Ground-state conditions on ⟨XX + YY⟩ for the spin-1/2 XY model in a field on the line graph of the hyperkagome lattice, J = (1, 1, 1), h = 1.5

Spins 1/2 with Pauli matrices X, Y, Z sit on the infinite line graph of the hyperkagome lattice (a site on each of its bonds, with two sites joined if those bonds meet). Its 3D cell has twelve sites (A1 to A12), and A7(0,0,−1) is A7 shifted by (0,0,−1) cells. Each cell's 36 bonds form three symmetry classes:
class 1, J₁ = 1: A1–A2, A1–A4, A2–A4, A3–A6, A3–A8, A5–A9, A5–A11, A6–A8, A7–A10, A7–A12, A9–A11, A10–A12 (making triangles)
class 2, J₂ = 1: A1–A3, A1–A7(0,0,−1), A2–A8, A2–A11, A3–A7, A4–A5, A4–A12(0,0,−1), A5–A12(0,−1,−1), A6–A9(−1,0,0), A6–A10, A8–A11(−1,0,0), A9–A10(0,−1,−1) (making chains)
class 3, J₃ = 1: A1–A8, A1–A12(0,0,−1), A2–A3, A2–A5, A3–A10, A4–A7(0,0,−1), A4–A11, A5–A10(0,−1,−1), A6–A7, A6–A11(−1,0,0), A8–A9(−1,0,0), A9–A12(0,−1,−1) (making chains)
H = Σ J (XᵢXⱼ + YᵢYⱼ) − h Σ Zᵢ counts each bond once, with h = 1.5. Bound t₂, the mean of ⟨XX + YY⟩ over the class-2 bonds, from both sides, for every periodic state that has the least energy per site, e.

Bounds and ranges are rounded outwards (lower ends down, upper ends up), and a tiny safety margin can shift even round values. Widths and percentages come from the printed numbers.

Let t₁, t₂, t₃ be the means of ⟨XX + YY⟩ over each class and m that of ⟨Z⟩ over the sites. Then e = t₁ + t₂ + t₃ − 1.5 m. Averaged over spin rotations about z, a bond has ⟨XX⟩ = ⟨YY⟩ = t/2. A ground state is stationary, ⟨[H, O]⟩ = 0 for any local O. It is also stable, ⟨P†[H, P]⟩ ≥ 0, as no local operator P can lower its energy (Bratteli–Kishimoto–Robinson). Both conditions are linear in the state, so they survive averaging over symmetries.

Call A1 site 0 and its neighbours A2, A4, A3, A7(0,0,−1), A8, A12(0,0,−1) sites 1 to 6. Then
  [H, X₀]/2i = −1.5 Y₀ − Z₀Y₁ − Z₀Y₂ − Z₀Y₃ − Z₀Y₄ − Z₀Y₅ − Z₀Y₆
  [H, Y₀]/2i = 1.5 X₀ + Z₀X₁ + Z₀X₂ + Z₀X₃ + Z₀X₄ + Z₀X₅ + Z₀X₆
For P = aX₀ + ibY₀, stability reads a²(1.5 m − t₁ − t₂ − t₃) + 2ab(−1.5) + b²(1.5 m − t₁ − t₂ − t₃) ≥ 0 for all real a and b. In particular a = ±b gives 3m − 2t₁ − 2t₂ − 2t₃ − 3 ≥ 0 and 3m − 2t₁ − 2t₂ − 2t₃ + 3 ≥ 0.

Any state bounds e from above. These repeat a unit along the given cell vectors, perhaps with commuting or disjoint gates on top, so that interval arithmetic can evaluate them on the infinite lattice.
optimized unit | repeated by | e ≤
twelve unentangled spins | (1,0,0) (0,1,0) (0,0,1) | −1.5625 + 10⁻⁶
twelve spins with 36 commuting gates exp(−iθSᶻSᶻ), one a bond, in local axes | (1,0,0) (0,1,0) (0,0,1) | −1.6337
one 12-site cluster | (1,0,0) (0,1,0) (0,0,1) | −1.6564
one 12-site cluster joined by three 4-site gates | (1,0,0) (0,1,0) (0,0,1) | −1.6883

The matrix ⟨P†Q⟩ over any list of operators is positive semidefinite in every state. A ground state averaged over symmetries keeps its energy, so entries can be equated under translations and 24 point operations, and many vanish or coincide by spin symmetries and time reversal. Optimizing over the remaining entries, or moments, is a semidefinite program, whose dual certificate is verified in interval arithmetic. The list is centred on A1, with 1 included, and reach is the sum of an operator's sites' distances from the centre, in bonds. This positivity uses X, Y, Z to reach 2 (57); H's own bond strings to reach 3 (58); other Pauli strings on bonds to reach 2 (91); products of spins two steps apart to reach 2 (180). Stability uses X, Y, Z to reach 1 (21); bond strings to reach 1 (54). The equations come from those short products O of two listed operators whose commutator needs no new moment. Each row minimizes and maximizes t₂, and also e where no trial energy is assumed.
row | constraints | moments | equations | t₂ | width, of the possible 4 | e | seconds for t₂
1 | positivity, and e at most the unentangled state's | 1360 | 0 | −1.342 to 0.503 | 46% | ≥ −1.8235 | 3
2 | positivity, and e at most the best trial state's | 1360 | 0 | −1.267 to 0.389 | 41% | ≥ −1.8235 | 3
3 | positivity and stationarity, with no trial state | 1360 | 17 | −1.366 to 1.357 | 68% | −1.8234 to 3.4603 | 4
4 | row 3, and stability for P on one site | 1360 | 17 | −1.357 to 0.542 | 47% | −1.8234 to −1.4999 | 4
5 | row 3, and stability for sums of one-site operators | 1360 | 17 | −1.283 to 0.509 | 45% | −1.8234 to −1.4999 | 3
6 | row 5, with bond strings in those sums | 1360 | 17 | −1.269 to 0.459 | 43% | −1.8234 to −1.5079 | 4
7 | row 6 without stationarity | 1360 | 0 | −1.273 to 0.461 | 43% | −1.8235 to −1.5076 | 4
8 | row 6, and e at most the best trial state's | 1360 | 17 | −1.257 to 0.387 | 41% | ≥ −1.8234 | 4
9 | row 8 with longer lists | 3407 | 94 | −1.210 to 0.369 | 39% | ≥ −1.7976 | 34

Row 9 takes X, Y, Z to reach 3 (132); H's own bond strings to reach 4 (84); other Pauli strings on bonds to reach 3 (203) for positivity and X, Y, Z to reach 2 (57) for stability. The trial energy alone (row 2) leaves a window of 1.656, stability and stationarity alone (row 6) leave 1.728, and together (row 8) they leave 1.644. With no wavefunction at all, the conditions prove e ≤ −1.5079, which is weaker than even the unentangled state.

The rows' certificates aren't printed. Row 9 gives the best lower bound on e, and a trial state the best upper one. So −1.7976 ≤ e ≤ −1.6883, which is 0.1258 to 0.2351 below the unentangled state's −1.5625. Diagonalizing 12 sites with periods (1,0,0) (0,1,0) (0,0,1) gives an uncertified −1.7534.
The result is −1.210 ≤ t₂ ≤ 0.369, from row 9. The unentangled state has −0.076, and the best trial state has −0.314. Row 8 also bounds other symmetry-averaged means:
mean | proved range
t₁ | −0.623 to 0.734
t₃ | −1.257 to 0.387
m | 0.078 to 0.624
XX on A1–A5 (2 steps apart) | −0.379 to 0.286
XX on A1–A9(−1,0,0) (2 steps apart) | −0.491 to 0.537
XX on A1–A9 (3 steps apart) | −0.775 to 0.769

At other fields, row 6 needs no trial state to give:
h | t₂ | e | width of e's range, relative to its lower end
0.5 | −1.366 to 0.693 | −1.6196 to −0.6974 | 57%
1 | −1.359 to 0.598 | −1.6874 to −1.0695 | 37%
2.5 | −0.001 to 0.001 | −2.5001 to −2.4999 | 0.0080%
3.5 | −0.001 to 0.001 | −3.5001 to −3.4999 | 0.0057%
The row for h = 2 is left out, as the solver stopped short there.